LiBe⁶⁺ at a bond length of 5, lowest δ state: bounding the electron's mean position along the axis from both sides by a moment bootstrap

An electron moves around two fixed nuclei on the z axis: A, of charge 4, at z = −2.5, and B, of charge 3, at z = 2.5. Its distances are a from A and b from B. E is the lowest level with angular momentum 2 about the z axis. In atomic units, without the constant Coulomb energy between A and B,
  H = −∇²/2 + V, with V = −4/a − 3/b.
Take it as known from a trial state that E ≤ −1.468846. The trial state's other means are not bounds, however. The task is to bound the electron's mean position along the axis in the exact state, without a basis set.

The configurations are |a − b| ≤ 5 ≤ a + b. Let c = (a² + b² − 25)/(2ab), the cosine of the angle between the directions to A and B. The lowest state is unique and has no nodes beyond those that its symmetry forces, so it is χ times a function of a and b, where χ = (x + iy)². As ∇²χ = 0, ∇²(χf) = χΔf, where Δf = ∇²f + 2∇χ·∇f/χ. Then
  |∇a|² = 1, |∇b|² = 1, ∇a·∇b = c, Δa = 6/a, Δb = 6/b.
The quantity to bound is the mean of O = a²/10 − b²/10. In the trial state, which comes from a large variational calculation, this mean is about −1.85 (computed).

Let ψ be the lowest state, ⟨X⟩ the mean of X with weight |ψ|², and g = ∇ ln(ψ/χ). For any function f, ⟨f(H − E)⟩ = 0, which after integrating by parts reads
  ⟨f|g|²/2 + f(V − E) − Δf/4⟩ = 0.
For any vector field Y, integrating by parts gives
  ⟨Y·g + div Y/2⟩ = 0,
where div includes the weight |χ|², so that div(h∇v) = ∇h·∇v + hΔv. Here Y and ∇f must stay bounded near the charges, have no jumps, and grow at most like a power, so that no boundary term is left. The bootstrap keeps a few of these identities, forgets that they come from a wave function, and allows any probability distribution of the configuration and of g that satisfies them. The bound is the most extreme mean of any allowed distribution. An identity that this distribution already satisfies can't improve it alone. One that it violates may not either, if other distributions tie with it. To prove a bound, add the identities with multipliers, so that f and Y become sums. Completing the square in g gives
  ⟨f(V − E) − Δf/4 + div Y/2 − |Y|²/(2f)⟩ ≤ 0, provided that f ≥ 0.
As f ≥ 0, this stays true with E raised to −1.468846. Call the function in these brackets U. Then if O + U ≥ C everywhere, ⟨O⟩ ≥ C, and if O − U ≤ C everywhere, ⟨O⟩ ≤ C. “Proved” means that this was verified rigorously for all configurations by Bernstein subdivision. Proved bounds are rounded outwards. Limits are for ε → 0⁺, and a vanishing probability can still add to a mean that is large there. The distributions are rounded, so they meet even the kept identities only to within about 3% of their terms.

Each round scans a list of 27 simple identities for single additions, taking each f with its matching Y. It also looks for groups, by adding all the identities up to some degree and, if they gain, dropping the least useful in turn. It sets aside additions that gain too little, are numerically doubtful, or would bring more than 6 new identities or 14 in all. Of the rest it keeps the one with the largest estimate of ln(old gap/new gap)/(n + 1), even if another has a better bound. Here n is the number of identities added, and the gap is to the trial state's mean of O. Any other additions shown are picked afterwards, and only if their bounds are worse and don't nearly tie. The tests on the distributions also come afterwards, and play no part in the choice.

First the lower bound. Start with (1), (2) and (3):
  (1) f = 1: ⟨|g|²⟩/2 − 4⟨1/a⟩ − 3⟨1/b⟩ − E = 0.
  (2) Y = ∇a: ⟨∇a·g⟩ + 3⟨1/a⟩ = 0.
  (3) Y = ∇b: ⟨∇b·g⟩ + 3⟨1/b⟩ = 0.
No bound is found with these alone, so the search first adds (4) and (5):
  (4) f = b: ⟨b|g|²⟩/2 − 3⟨1/b⟩/2 − 3 − 4⟨b/a⟩ − E⟨b⟩ = 0.
  (5) Y = b∇a: ⟨b∇a·g⟩ + 3⟨b/a⟩ + ⟨c⟩/2 = 0.
With f = 0.01 + 3.4b and Y = (5b − 2)∇a + 3.38∇b, ⟨O⟩ ≥ −2.43 is proved.

Round 1. Some of the candidate identities:
  (6) Y = b∇b: ⟨b∇b·g⟩ + 7/2 = 0.
  (7) Y = a∇b: ⟨a∇b·g⟩ + 3⟨a/b⟩ + ⟨c⟩/2 = 0.
  (8) Y = a∇a: ⟨a∇a·g⟩ + 7/2 = 0.
Adding identities to those kept so far would give (computed):
  (6): ⟨O⟩ ≥ −2.16
  (7): ⟨O⟩ ≥ −2.06
  (8): ⟨O⟩ ≥ −2.35
Keep (7). With f = 0.01 + 5.017b and Y = (7.6b − 4.53)∇a + (5.06 + 0.376a)∇b, ⟨O⟩ ≥ −2.07 is proved.
The allowed distribution with the smallest ⟨O⟩ is about this one (computed), which no wave function has:
  probability 0.436 at a = 1.5, b = 4.94 (on the side of A), with g = −1.33∇a − 0.23∇b
  probability 0.27 at a = 3.56, b = 2.95 (on the side of B), with g = −1.21∇a − 0.432∇b
  probability 0.25 at a = 3.1, b = 8.1 (on the axis, on the side of A), with g = −1.4∇a − 0.15∇b
  probability 0.044 at a = 7.2, b = 2.2 (on the axis, on the side of B), with g = −1.1∇a − 0.703∇b

Round 2. Some of the candidate identities, tested on this distribution with E = −1.468846:
  (9) f = a: ⟨a|g|²⟩/2 − 3⟨1/a⟩/2 − 4 − 3⟨a/b⟩ − E⟨a⟩ = 0.
    Here the left side is 2.77 − 0.68 − 4.00 − 2.09 + 3.98 ≈ −0.02.
  (8) as above.
    Here the left side is −3.75 + 3.50 ≈ −0.25.
  (10) f = b²: ⟨b²|g|²⟩/2 − 7/2 − 4⟨b²/a⟩ − 3⟨b⟩ − E⟨b²⟩ = 0.
    Here the left side is 31.8 − 3.5 − 52.3 − 15.2 + 43.5 ≈ 4.3.
  (11) Y = a²∇b: ⟨a²∇b·g⟩ + 3⟨a²/b⟩ + ⟨ac⟩ = 0.
    Here the left side is −8.97 + 8.08 + 1.00 ≈ 0.11.
  (12) Y = b²∇a: ⟨b²∇a·g⟩ + 3⟨b²/a⟩ + ⟨bc⟩ = 0.
    Here the left side is −42.9 + 39.2 + 2.2 ≈ −1.5.
  (13) Y = b²∇b: ⟨b²∇b·g⟩ + 4⟨b⟩ = 0.
    Here the left side is −30.4 + 20.3 ≈ −10.1.
  (6) as above.
    Here the left side is −4.31 + 3.50 ≈ −0.81.
  (14) f = ab: ⟨ab|g|²⟩/2 − 3⟨a/b⟩/2 − 3⟨b/a⟩/2 − 3⟨a⟩ − 4⟨b⟩ − ⟨c⟩/2 − E⟨ab⟩ = 0.
    Here the left side is 13.8 − 1.0 − 3.5 − 8.1 − 20.3 − 0.1 + 19.2 ≈ 0.0.
  (15) Y = ab∇a: ⟨ab∇a·g⟩ + 7⟨b⟩/2 + ⟨ac⟩/2 = 0.
    Here the left side is −18.6 + 17.8 + 0.5 ≈ −0.3.
  (16) Y = ab∇b: ⟨ab∇b·g⟩ + 7⟨a⟩/2 + ⟨bc⟩/2 = 0.
    Here the left side is −12.8 + 9.5 + 1.1 ≈ −2.2.
Adding identities to those kept so far would give (computed):
  (10), (12) and (13): ⟨O⟩ ≥ −2.034
  (6): ⟨O⟩ ≥ −2.047
  (8) and (9): ⟨O⟩ ≥ −2.045
  (14), (15) and (16): ⟨O⟩ ≥ −2.037
  (8), (9), (10), (11) and (12): ⟨O⟩ ≥ −1.919
Keep (8), (9), (10), (11) and (12). Leaving one of them out would give, for example (computed):
  (8), (9), (10) and (11) alone: ⟨O⟩ ≥ −1.971
  (8), (9), (10) and (12) alone: ⟨O⟩ ≥ −1.950
With f = 17.03 − 2.84a + 4.344b + 0.116b² and Y = (17.05 − 4a + 6.7b + 0.15b²)∇a + (5.95 + 1.36a − 0.1a²)∇b, ⟨O⟩ ≥ −1.922 is proved.
One more round was tried, but did not end in a better proved bound.

Now the upper bound. Start with (1), (2) and (3).
No bound is found with these alone, so the search first adds (7) and (9).
With f = 0.2 + 2.4a and Y = 5∇a + (3a − 2.2)∇b, ⟨O⟩ ≤ 0.08 is proved.
The allowed distribution with the largest ⟨O⟩ is about this one (computed), which no wave function has:
  probability 0.66 at a = 2.12, b = 4.83 (on the side of A), with g = −0.946∇a − 0.787∇b
  probability 0.29 at a = 7.04, b = 2.04 (on the axis, on the side of B), with g = −0.29∇a − 1.11∇b
  probability 0.05 at a = 0.715, b = 4.285 (between A and B, on the side of A), with g = −2.61∇a + 0.029∇b

Round 1. Some of the candidate identities, tested on this distribution with E = −1.468846:
  (17) f = a³: ⟨a³|g|²⟩/2 − 6⟨a⟩ − 3⟨a³/b⟩ − 4⟨a²⟩ − E⟨a³⟩ = 0.
    Here the left side is 105 − 21 − 153 − 69 + 158 ≈ 20.
  (18) Y = a³∇b: ⟨a³∇b·g⟩ + 3⟨a³/b⟩ + 3⟨a²c⟩/2 = 0.
    Here the left side is −147 + 153 + 22 ≈ 28.
  (19) Y = a³∇a: ⟨a³∇a·g⟩ + 9⟨a²⟩/2 = 0.
    Here the left side is −148 + 78 ≈ −70.
  (4) as above.
    Here the left side is 4.07 − 0.44 − 3.00 − 7.55 + 5.87 ≈ −1.05.
  (5) as above.
    Here the left side is −4.76 + 5.66 + 0.17 ≈ 1.07.
  (6) as above.
    Here the left side is −3.19 + 3.50 ≈ 0.31.
  (8) as above.
    Here the left side is −4.43 + 3.50 ≈ −0.93.
Adding identities to those kept so far would give (computed):
  (17), (18) and (19): ⟨O⟩ ≤ −1.07
  (4), (5) and (6): ⟨O⟩ ≤ −0.49
  (5): ⟨O⟩ ≤ −0.37
  (8): ⟨O⟩ ≤ −0.44
Keep (17), (18) and (19). Leaving one of them out would give, for example (computed):
  (17) and (18) alone: ⟨O⟩ ≤ −1.05
  (17) and (19) alone: ⟨O⟩ ≤ −0.31
With f = 9.95 + 0.5a + 0.09a³ and Y = (13.8 + 0.01a³)∇a + (1.3 + a + 0.14a³)∇b, ⟨O⟩ ≤ −1.04 is proved.
The allowed distribution with the largest ⟨O⟩ is about this one (computed), which no wave function has:
  probability 0.657 at a = 2.32, b = 4.55 (on the side of A), with g = −1.14∇a − 0.439∇b
  probability 0.31 at a = 4.86, b = 4.79 (on the side of B), with g = −0.658∇a − 0.979∇b
  probability 0.031 at a = 0.8, b = 5.8 (on the axis, on the side of A), with g = −1.33∇a − 0.21∇b
  probability 0.002 at a = 4.95, b = 0.05 (between A and B, on the side of B), with g = −0.643∇a − 0.995∇b

Round 2. Some of the candidate identities, tested on this distribution with E = −1.468846:
  (8) as above.
    Here the left side is −3.48 + 3.50 ≈ 0.02.
  (20) f = a²b: ⟨a²b|g|²⟩/2 − 3⟨a²/b⟩/2 − 7⟨b⟩/2 − 3⟨a²⟩ − 4⟨ab⟩ − ⟨ac⟩ − E⟨a²b⟩ = 0.
    Here the left side is 47.4 − 4.9 − 16.3 − 32.8 − 57.2 − 0.8 + 75.3 ≈ 10.7.
  (21) Y = a²b∇b: ⟨a²b∇b·g⟩ + 7⟨a²⟩/2 + ⟨abc⟩ = 0.
    Here the left side is −53.2 + 38.2 + 3.8 ≈ −11.2.
  (5) as above.
    Here the left side is −5.40 + 5.46 + 0.10 ≈ 0.16.
  (22) Y = a²b∇a: ⟨a²b∇a·g⟩ + 4⟨ab⟩ + ⟨a²c⟩/2 = 0.
    Here the left side is −57.9 + 57.2 + 1.8 ≈ 1.1.
  (4) as above.
    Here the left side is 4.00 − 0.38 − 3.00 − 7.28 + 6.84 ≈ 0.18.
  (6) as above.
    Here the left side is −3.67 + 3.50 ≈ −0.17.
Adding identities to those kept so far would give (computed):
  (8): no gain (meaning under about 1% of what is left to gain)
  (5): ⟨O⟩ ≤ −1.09
  (20), (21) and (22): ⟨O⟩ ≤ −1.46
  (4), (5) and (6): ⟨O⟩ ≤ −1.35
Keep (20), (21) and (22). Leaving one of them out would give, for example (computed):
  (20) and (21) alone: ⟨O⟩ ≤ −1.38
  (20) and (22) alone: ⟨O⟩ ≤ −1.33
With f = 20.97 + 1.67a + 0.141a³ − 0.026a²b and Y = (30 − 0.004a³ + 0.1a²b)∇a + (0.8 + 3.6a + 0.23a³ − 0.13a²b)∇b, ⟨O⟩ ≤ −1.44 is proved.
The allowed distribution with the largest ⟨O⟩ is left out, because once rounded it would make an addition that gains look useless.

Round 3. Adding identities to those kept so far would give (computed):
  (8): ⟨O⟩ ≤ −1.47
  (14), (15) and (16): ⟨O⟩ ≤ −1.51
  (12): ⟨O⟩ ≤ −1.58
Keep (12). With f = 21.75 + 2.07a + 0.106a³ − 0.07a²b and Y = (27.2 + 0.16b² − 0.006a³ + 0.04a²b)∇a + (3.2 + 3.6a + 0.204a³ − 0.2a²b)∇b, ⟨O⟩ ≤ −1.57 is proved.
The allowed distribution with the largest ⟨O⟩ is left out, because once rounded it would make an addition that gains look useless.

Round 4. Some of the candidate identities:
  (23) Y = a²∇a: ⟨a²∇a·g⟩ + 4⟨a⟩ = 0.
Adding identities to those kept so far would give (computed):
  (5): ⟨O⟩ ≤ −1.600
  (13): ⟨O⟩ ≤ −1.608
  (6) and (10): ⟨O⟩ ≤ −1.694
  (23): ⟨O⟩ ≤ −1.588
  (4), (5) and (6): ⟨O⟩ ≤ −1.646
Keep (6) and (10). Leaving one of them out would give, for example (computed):
  (6) alone: ⟨O⟩ ≤ −1.593
  (10) alone: ⟨O⟩ ≤ −1.620
With f = 23.4 + 2.18a − 0.4b² + 0.139a³ − 0.0268a²b and Y = (32.3 − 0.47b² − 0.02a³ + 0.16a²b)∇a + (1.75 + 4.1a − 0.58b + 0.27a³ − 0.24a²b)∇b, ⟨O⟩ ≤ −1.687 is proved.

Together, −1.922 ≤ ⟨O⟩ ≤ −1.687.